Randomly cut springs in a harmonic two-leg ladder: the zero-point energy

Atoms of mass 1 on the infinite two-leg ladder have one displacement x each. A site has 2 leg bonds and 1 rung bond. A bond costs ½K(x_i − x_j)², with K = 1 (leg) and 3 (rung). Independently, with probability 1/2, each leg bond is removed.
Bound the quantum ground-state energy per atom, e, with ħ = 1.

Bounds and ranges, including those in percent, are rounded outwards (lower ends down, upper ends up). Gaps and other percentages come from the printed bounds.

Let ξ = 1 or 0 be the factor on a leg bond's stiffness, so that ξ_k = ⟨ξᵏ⟩ = 1/2 for every k ≥ 1. With D the force-constant matrix in mass-weighted coordinates, e = ½ tr √D per atom. This is 1.022575 to 1.022633 if every ξ = 1, and 0.612372 to 0.612373 if every ξ = 0. It is jointly concave in the ξ's and, as a trace norm, jointly convex in their square roots. By Jensen's inequality, the uniform crystal with ξ = 1/2 gives e ≤ 0.8857, and that with ξ = 1/4 = ⟨√ξ⟩² gives e ≥ 0.7962. Raising one ξ lowers D^(−1/2), and with it the slope of e in any other, so e is also concave in the probability. Two pure domains thus give e ≥ 1/2 × 1.022575 + 1/2 × 0.612372 ≥ 0.8174.

At most μ₀ = 1 mode per atom can have ω > 0. The moments μ_k = tr Dᵏ per atom are sums over closed walks on the springs. Staying on one has the weight K(1/m_i + 1/m_j), and stepping to another at the same atom ±K/m. Using one leg bond j times brings a factor ξ_j:
μ₁ = 3 + 2ξ₁ = 4
μ₂ = 18 + 12ξ₁ + 4ξ₂ + 2ξ₁² = 53/2
μ₃ = 108 + 108ξ₁ + 36ξ₂ + 18ξ₁² + 8ξ₃ + 12ξ₁ξ₂ = 383/2
μ₄ = 648 + 864ξ₁ + 360ξ₂ + 288ξ₁² + 96ξ₃ + 144ξ₁ξ₂ + 16ξ₄ + 32ξ₁ξ₃ + 18ξ₂² + 4ξ₁²ξ₂ = 1437

Now 2e sums ω over the modes, and μ_k sums ω²ᵏ. By Hölder's inequality, e ≤ ½√(μ₀μ₁) ≤ 1.0000 and e ≥ ½√(μ₁³/μ₂) ≥ 0.7770. Polynomials that are nonnegative for ω ≥ 0 and have no odd power beyond ω, summed over the modes, do better:
(ω − 1)²(ω − 2.5)²(ω² + 7ω + 14.75) = ω⁶ − 17ω⁴ + 138.1875ω² − 214.375ω + 92.1875 ≥ 0, so 428.75e ≤ 92.1875μ₀ + 138.1875μ₁ − 17μ₂ + μ₃, or e ≤ 0.9002.
ω(ω − 2)²(ω − 3)²(31ω³ + 310ω² + 1111ω + 1500) = 31ω⁸ − 842ω⁶ + 8623ω⁴ − 50004ω² + 54000ω ≥ 0, so 108000e ≥ 50004μ₁ − 8623μ₂ + 842μ₃ − 31μ₄, or e ≥ 0.8166.

Such polynomials with n double roots need the moments up to μ_2n, and the best roots are Gauss nodes. The moments are exact, from an expansion in the fluctuations of ξ with the listed number of terms.
n | μ_2n/μ_(2n−1) | terms | e ≥ | e ≤ | gap/upper bound | seconds from n − 1 to n
2 | 7.50 | 35 | 0.822 | 0.894 | 8.1% | 0.002
3 | 7.87 | 123 | 0.841 | 0.880 | 4.4% | 0.003
4 | 8.15 | 398 | 0.8460 | 0.8703 | 2.8% | 0.004
5 | 8.38 | 1211 | 0.8494 | 0.8669 | 2.0% | 0.007
6 | 8.56 | 3532 | 0.8506 | 0.8637 | 1.5% | 0.02
8 | 8.81 | 27626 | 0.8522 | 0.8607 | 0.99% | 0.1
10 | 8.97 | 202582 | 0.8529 | 0.8589 | 0.70% | 1
12 | 9.09 | 1430284 | 0.8532 | 0.8578 | 0.54% | 10
13 | 9.13 | 3763240 | 0.8533 | 0.8574 | 0.48% | 23
In all, 0.8533 ≤ e ≤ 0.8574.

The random mixture lies 4.3% to 4.9% above two pure domains. At other probabilities, with n = 12:
probability | μ₁ | μ₂ | e ≥ | e ≤ | excess over domains
0.1 | 4.8 | 34.02 | 0.99192 | 0.99381 | 1.0% to 1.3%
0.25 | 4.5 | 31.125 | 0.94426 | 0.94690 | 2.6% to 3.0%
0.75 | 3.5 | 22.125 | 0.74363 | 0.74475 | 4.0% to 4.2%
0.9 | 3.2 | 19.62 | 0.667609 | 0.667751 | 2.17% to 2.20%